A correlation in the three-state Potts antiferromagnet on the Shastry–Sutherland lattice with two types of bond

The infinite Shastry–Sutherland lattice has sites A, B, C and D in each cell (x,y). With a bare letter meaning cell 0, the bonds of type 1 are the translates of A–B, A–B(−1,0), A–C, A–C(0,−1), A–D(−1,−1), B–D, B–D(0,−1), C–D and C–D(−1,0); those of type 2 are the translates of B–C. Each site has one of the colours a, b, c, and δᵢⱼ is 1 for equal colours and 0 otherwise. The Boltzmann weight has a factor (1/2)^δᵢⱼ for each bond of type 1 and (1/6)^δᵢⱼ for each bond of type 2. Bound ⟨δᵢⱼ⟩ on sites C and D(−1,0), averaged over the lattice's symmetries, in any periodic Gibbs state.

Bounds are rounded outwards (lower ones down, upper ones up), and the gaps between them come from the printed numbers.

Averaging over lattice symmetries and permuting the colours keeps a state Gibbs. In a Gibbs state any finite set of free sites has Boltzmann probabilities given its boundary (the Dobrushin–Lanford–Ruelle equations), but the boundary's distribution is unknown. So any quantity's average lies between its least and greatest conditional mean, and terms that average to zero by symmetry may be added to it first. The tables give these conditional means, with one boundary state for each distinct row of means, and in each ⟨X⟩ is the wanted average.

Let site 0 = A be free, with the boundary 1 = B, 2 = B(−1,0), 3 = C, 4 = C(0,−1), 5 = D(−1,−1). Take X = (δ₀₂ + δ₀₄)/2 and Y = (δ₂₅ + δ₄₅)/2. By symmetry ⟨X⟩ = ⟨Y⟩.
boundary | odds a:b:c | X | Y | X − (1/23)(X − Y) | X − (1/8)(X − Y)
aaaaa | 1:32:32 | 1/65 | 1 | 0.058 | 0.138
aaaab | 1:8:16 | 1/25 | 0 | 22/575 | 0.035
aaaba | 1:8:16 | 9/50 | 1/2 | 0.194 | 0.220
aaabb | 1:2:8 | 3/22 | 1/2 | 0.152 | 0.182
aaabc | 1:4:4 | 5/18 | 0 | 0.266 | 0.243
aabaa | 1:8:16 | 1/25 | 1 | 0.082 | 0.160
aabab | 1:2:8 | 1/11 | 0 | 0.087 | 0.080
aabac | 1:4:4 | 1/9 | 0 | 0.106 | 0.097
aabbc | 1:1:2 | 1/4 | 0 | 0.239 | 0.219
aabca | 1:4:4 | 5/18 | 1/2 | 0.287 | 0.306
aabcb | 1:1:2 | 3/8 | 0 | 0.359 | 0.328
aabcc | 1:2:1 | 1/4 | 1/2 | 0.261 | 0.281
ababa | 1:2:8 | 2/11 | 0 | 0.174 | 0.159
ababb | 2:1:8 | 1/11 | 1 | 0.130 | 0.205
abaca | 1:4:4 | 4/9 | 0 | 0.425 | 0.389
abacb | 1:1:2 | 3/8 | 1/2 | 0.380 | 25/64
abcbb | 4:1:4 | 1/9 | 1 | 0.150 | 0.222
X − (1/23)(X − Y) is least at aaaab, so ⟨X⟩ ≥ 22/575. X − (1/8)(X − Y) is greatest at abacb, so ⟨X⟩ ≤ 25/64.

Using every such identity gives a linear program for the boundary states' probabilities. Each row below adds one set of free sites, which replaces any that it contains. Gaps are relative to |⟨δᵢⱼ⟩ − 1/3|, the distance from random states, which is 0.117 at the Monte Carlo estimate ⟨δᵢⱼ⟩ ≈ 0.216.
region added | unknowns | ⟨δᵢⱼ⟩ ≥ | ⟨δᵢⱼ⟩ ≤ | gap | time
each single site | 50 | 0.083 | 0.324 | 206% | 0.01 s
D(−1,−1), A | 69 | 0.088 | 0.320 | 198% | 0.01 s
B, C | 88 | 0.157 | 0.310 | 131% | 0.01 s
B(−1,0), A | 453 | 0.171 | 0.266 | 81% | 0.1 s
D(−1,−1), B(−1,0), A | 618 | 0.177 | 0.262 | 73% | 0.2 s
B(−1,0), C(−1,0), A | 1,668 | 0.192 | 0.242 | 43% | 5 s

In row 4, the range is [0.083, 0.383] from one region and its own symmetries alone, the same with identities between single sites and [0.153, 0.278] with those between pairs. The largest shifts, in total variation, that each neighbour alone can cause in a site's distribution sum to as much as 4×24/73 + 40/59 ≈ 1.99, so Dobrushin's criterion does not apply. With the weight (1/2)^(δᵢⱼ) changed to w^(δᵢⱼ), row 4 gives [0.047, 0.230] at w = 1/5, [0.102, 0.247] at w = 1/3, [0.233, 0.287] at w = 2/3 and [0.276, 0.306] at w = 4/5.